Consistent marginals for a spin-(1, ½, ½, 1) Heisenberg strip with four sites, one triangle and one pentagon per cell

Each cell n ∈ ℤ has spins aₙ, bₙ, cₙ and dₙ of lengths 1, ½, ½ and 1 (ħ = 1), and

H = Σₙ [aₙ·bₙ + aₙ·dₙ + aₙ·aₙ₊₁ + bₙ·dₙ + cₙ·aₙ₊₁ + dₙ·cₙ₊₁].

Bound the ground-state energy per cell, e, by requiring a cluster's density matrix to look translation invariant.

Gaps and percentages come from the printed, rounded numbers, unless stated otherwise.

On the consecutive sites d₁, a₂, b₂, c₂, d₂, a₃ (written d₁…a₃), sharing each term equally among its copies gives

K = a₂·b₂ + a₂·d₂ + a₂·a₃ + b₂·d₂ + c₂·a₃ + d₁·c₂,

whose translates add up to H. The lowest sectors of K begin at −4.377 for total spin 0 (9 multiplets), −4.8802 for 1 (21) and −4.422 for 2 (21). So e ≥ −4.881 (bounds are verified and rounded outwards). Averaged over translations, the true state has the same reduced density matrix (marginal) on d₁a₂ and d₂a₃, and minimizing ⟨K⟩ under that condition raises the bound to −4.585. To see what matters, each row below requires one more operator to have the same mean on all its copies in the cluster. Each was picked for its gain and simplicity, from up to 13 tried at that step.

operator | copies' means in the previous optimal density matrix | e ≥ | part of the full gain so far
dₙ·aₙ₊₁ | −0.61, 0.64 | −4.600 | 95%
(dₙ·aₙ₊₁)² | 1.27, 1.13 | −4.585 | 100%

The multipliers of these conditions add terms that cancel between translates. Rounded, they give the certificate

K′ = a₂·b₂ + a₂·d₂ + a₂·a₃ + b₂·d₂ + c₂·a₃ + d₁·c₂ − 0.25 d₁·a₂ + 0.25 d₂·a₃ + 0.25 (d₁·a₂)² − 0.25 (d₂·a₃)².

The lowest sectors of K′ begin at −4.347 for total spin 0, −4.5873 for 1 and −3.925 for 2. So e ≥ −4.588. The last row's −4.585 uses the multipliers before rounding, in a separate certificate.

On c₁…a₃, equal shares give −4.805, and equal marginals on c₁d₁a₂ and c₂d₂a₃ give −4.475.

operator | copies' means in the previous optimal density matrix | e ≥ | part of the full gain so far | lost if only this row is dropped (from unrounded values)
dₙ·aₙ₊₁ | −0.54, 0.66 | −4.603 | 61% | 18%
cₙ·aₙ₊₁ | −0.54, 0.0001 | −4.519 | 87% | 10%
(dₙ·aₙ₊₁)² | 1.21, 1.06 | −4.502 | 92% | 11%
cₙ·dₙ | −0.83, 0.07 | −4.482 | 98% | 4%
{cₙ·dₙ, dₙ·aₙ₊₁} (anticommutator) | −0.43, −0.56 | −4.475 | 100% | 2%

Rounded, the multipliers of these conditions give

K″ = a₂·b₂ + a₂·d₂ + a₂·a₃ + b₂·d₂ + 0.2 c₁·a₂ + 0.8 c₂·a₃ + d₁·c₂ − 0.3 d₁·a₂ + 0.3 d₂·a₃ + 0.3 (d₁·a₂)² − 0.3 (d₂·a₃)² − 0.1 c₁·d₁ + 0.1 c₂·d₂ + 0.1 {c₁·d₁, d₁·a₂} − 0.1 {c₂·d₂, d₂·a₃}.

The lowest sectors of K″ begin at −4.456 for total spin ½, −4.486 for 3/2 and −3.823 for 5/2. So e ≥ −4.486. The last row's −4.475 uses the multipliers before rounding, in a separate certificate.

Matrix-product states of bond dimension χ give e ≤ −3.089 (χ = 2), −3.403 (χ = 4), −3.620 (χ = 8), −3.731 (χ = 16) and −3.777 (χ = 32). The best product state found has −2.753, so the correlation energy is about 1.024. The table's three lower bounds impose no condition, equal means for the terms of H, and equal marginals. The gap from the third to −3.777 is given relative to the correlation energy.

best cluster tried of each length | states | no condition | terms of H | marginals | gap | time
d₁…a₃ | 324 | −4.881 | −4.881 | −4.585 | 79% | 0.3 s
c₁…a₃ | 648 | −4.805 | −4.796 | −4.475 | 68% | 0.3 s
b₁…a₃ | 1296 | −5.048 | −4.758 | −4.250 | 46% | 0.3 s
a₁…a₃ | 3888 | −4.318 | −4.127 | −3.976 | 19% | 1 s
b₁…c₃ | 5184 | −5.221 | −4.623 | −4.179 | 39% | 4 s

Hence −3.976 ≤ e ≤ −3.777. The lower bound comes from the marginals on a₁…a₃, by a separate certificate that is not printed. On b₁…c₃, operators outside H close 52% of the gap left at −4.623.

uncertified mean | optimum on 6 spins | on 10 | trial state
aₙ·bₙ | 0.082 | 0.053 | −0.154
aₙ·dₙ | −1.135 | −0.797 | −1.000
aₙ·aₙ₊₁ | −1.248 | −1.370 | −0.912
bₙ·dₙ | −0.923 | −0.829 | −0.542
cₙ·aₙ₊₁ | −0.679 | −0.522 | −0.537
dₙ·cₙ₊₁ | −0.682 | −0.713 | −0.633
dₙ·aₙ₊₁ | 0.109 | 0.141 | 0.195
(dₙ·aₙ₊₁)² | 1.221 | 1.229 | 1.171

The optimum has entropy 1.58 bits on d₁…a₃ but 3.16 on d₁a₂, a drop that no translation-invariant state can have. On b₁…c₃ the drop is 1.3 bits.